Two qubits with Heisenberg exchange, and two modes with bond and transverse coupling

With Pauli matrices X, Y, Z and untruncated oscillators a and b, in units of a's quantum,
H = Z₁ + Z₂ + X₁X₂ + Y₁Y₂ + Z₁Z₂ + a†a + 2b†b + 0.2(X₁X₂ + Y₁Y₂ + Z₁Z₂)(a + a†) + 0.5(X₁ − X₂)(b + b†).
Bound the ground energy E from below, by sums of squares and by constraints on the ground state's moments.

Bounds are rounded outwards (lower ones down, upper ones up). Gaps and percentages come from the printed numbers, unless stated otherwise.

H is real and commutes with Z₁Z₂(−1)^(b†b) and the relabelling (2 → 1, 1 → 2, b → −b). A Ritz state with up to 8 quanta gives E ≤ −3.52877302, which is S ≈ 0.529 below the uncoupled level at −3.000. Dropping the squares A†A with A = 0.2(X₁X₂ + Y₁Y₂ + Z₁Z₂) + a and 2A†A with A = 0.25(X₁ − X₂) + b leaves −0.37 + Z₁ + Z₂ + 1.33X₁X₂ + 1.08(Y₁Y₂ + Z₁Z₂), so E ≥ −3.8600, a gap of 0.63 S.

Any other squares A†A may be dropped too, if what remains acts on the qubits alone. Letting A combine a, a†, b, b† and qubit operators of the same symmetry gives −3.5551, closing 92% of that gap. Further terms in A, the best pair first, with the runners-up in brackets:
Z₁Z₂b and Z₁Z₂b†: −3.5465, 95% closed (in their place, the pair with Y₁Y₂b would reach about −3.5472 and that with X₁X₂b −3.5543).

Pruned and rounded, such a certificate is H = R + Σ Qᵢⱼvᵢ†vⱼ, with Q positive semidefinite and given by its lower triangle:
v = (X₁X₂, Y₁Y₂, Z₁Z₂, a),
Q = [0.041; 0.04, 0.041; 0.04, 0.04, 0.041; 0.2, 0.2, 0.2, 1].
v = (X₁ − X₂, i(Y₁ − Y₂), X₁Z₂ − Z₁X₂, i(Y₁Z₂ − Z₁Y₂), b, b†, Z₁Z₂b),
Q = [0.27; −0.086, 0.144; 0.082, −0.143, 0.145; −0.258, 0.083, −0.086, 0.267; 0.174, −0.01, −0.02, −0.075, 0.958; 0.153, −0.03, 0.03, −0.152, 0, 0.108; −0.077, −0.01, −0.02, 0.173, 0, 0, 0.934].
Expanding reproduces H's terms with oscillators, here up to adjoints and relabelling:
X₁b: 0.174 + 0.153 + 0.173 = 0.5
X₁X₂a: 0.2
Y₁Y₂a: 0.2
Z₁Z₂a: 0.2
a†a: 1
b†b: 0.958 + 0.108 + 0.934 = 2
iY₁b: 0.01 − 0.03 + 0.02 = 0
X₁Z₂b: −0.01 − 0.02 + 0.03 = 0
iY₁Z₂b: 0.077 + 0.075 − 0.152 = 0
What remains is R = −1.883 + 0.326(Z₁ + Z₂) + 1.582X₁X₂ + 0.626Y₁Y₂ − 0.524Z₁Z₂, whose lowest eigenvalue gives E ≥ −3.567. This short version closes 88% of the first gap.

Allowing every A that is linear in the oscillators is the same as minimizing ⟨H⟩ over moments of degree 2 with all ⟨A†A⟩ ≥ 0, and gives −3.52915. An eigenstate also has ⟨[H, O]⟩ = 0, which that optimum violates. Of the most violated cases, these four gain most, with shares from unrounded bounds:
[H, X₁b] = −0.5 + 0.5X₁X₂ − 2X₁b + 2iY₁b + 2i(Y₁Z₂b − Z₁Y₂b) + 0.4i(Y₁Z₂ab + Y₁Z₂a†b − Z₁Y₂ab − Z₁Y₂a†b) has the mean 0.0032. Imposed alone, it closes under 1% of what is left.
[H, iY₁Z₂b] = −0.5(Y₁Y₂ + Z₁Z₂) + 2(X₁b − X₂b) + 2X₁Z₂b − 2iY₁Z₂b + 0.4(X₁ab + X₁a†b − X₂ab − X₂a†b) − Y₁Y₂b² − Y₁Y₂b†b − Z₁Z₂b² − Z₁Z₂b†b has the mean 0.0031. Imposed alone, it closes under 1% of what is left.
[H, X₁X₂b²] = X₁b − X₂b − 4X₁X₂b² + 2i(X₁Y₂b² + Y₁X₂b²) has the mean −0.0020. Imposed alone, it closes under 1% of what is left.
[H, Z₁a] = −0.2Z₂ + 0.2i(X₁Y₂ − Y₁X₂) − Z₁a + 2i(X₁Y₂a − Y₁X₂a) − i(Y₁ab + Y₁b†a) + 0.4i(X₁Y₂a² + X₁Y₂a†a − Y₁X₂a² − Y₁X₂a†a) has the mean −2.7e-4. Imposed alone, it closes under 1% of what is left.
A ground state has ⟨O†[H, O]⟩ ≥ 0 as well, since O cannot lower its energy. The cases that limit the fourth moments are
O = a²: ⟨0.4(X₁X₂a†²a + Y₁Y₂a†²a + Z₁Z₂a†²a) + 2a†²a²⟩ ≤ 0.
O = ab: ⟨0.5(X₁a†b†a − X₂a†b†a) + 0.2(X₁X₂a†b†b + Y₁Y₂a†b†b + Z₁Z₂a†b†b) + 3a†b†ab⟩ ≤ 0.
O = b²: ⟨X₁b†²b − X₂b†²b + 4b†²b²⟩ ≤ 0.

In the table O runs over the products whose commutator fits the degree, and ⟨Oᵢ†[H, Oⱼ]⟩ is a positive matrix.
constraints | moments | lower bound | gap/S | time
degree 2: squares | 44 | −3.52915 | 7.1e-4 | 20 ms
and [H, O] | 44 | −3.528841 | 1.3e-4 | 20 ms
and O†[H, O] | 44 | −3.528835 | 1.2e-4 | 50 ms
degree 4: squares alone | 189 | −3.52915 | 7.1e-4 | 0.1 s
and O†[H, O] for O = a², ab, b² | 189 | −3.5287748 | 3.4e-6 | 0.1 s
and [H, O] | 189 | −3.52877377 | 1.4e-6 | 0.2 s
and O†[H, O] | 189 | −3.52877311* | 1.7e-7 | 0.4 s
*Proved, but the solver was too inaccurate to tell whether these constraints give more.
Squares of degree 4 alone gain nothing, as their quartic terms cannot cancel. The solver's residuals are bounded with the ground state's ‖aᵏψ‖ ≤ 0.6ᵏ and ‖bᵏψ‖ ≤ 0.5ᵏ, which follow from taking those powers for O. Maximizing ⟨H⟩ under the last row's constraints gives E ≤ −3.5287729 with no trial state.

With ⟨H⟩ held below the Ritz bound, the sixth row encloses these moments of the equal mixture of ground states:
moment | first row's optimum (uncertified) | proved
⟨Z₁⟩ | −0.016 | [−0.0164, −0.0163]
⟨X₁X₂⟩ | −0.995 | [−0.9952, −0.9951]
⟨Y₁Y₂⟩ | −0.943 | [−0.9437, −0.9436]
⟨Z₁Z₂⟩ | −0.938 | [−0.9389, −0.9388]
⟨X₁b⟩ | −0.180 | [−0.1790, −0.1789]
⟨X₁X₂a⟩ | −0.574 | [−0.5738, −0.5737]
⟨Y₁Y₂a⟩ | −0.550 | [−0.5498, −0.5497]
⟨Z₁Z₂a⟩ | −0.548 | [−0.5480, −0.5479]
⟨a²⟩ | 0.334 | [0.3342, 0.3343]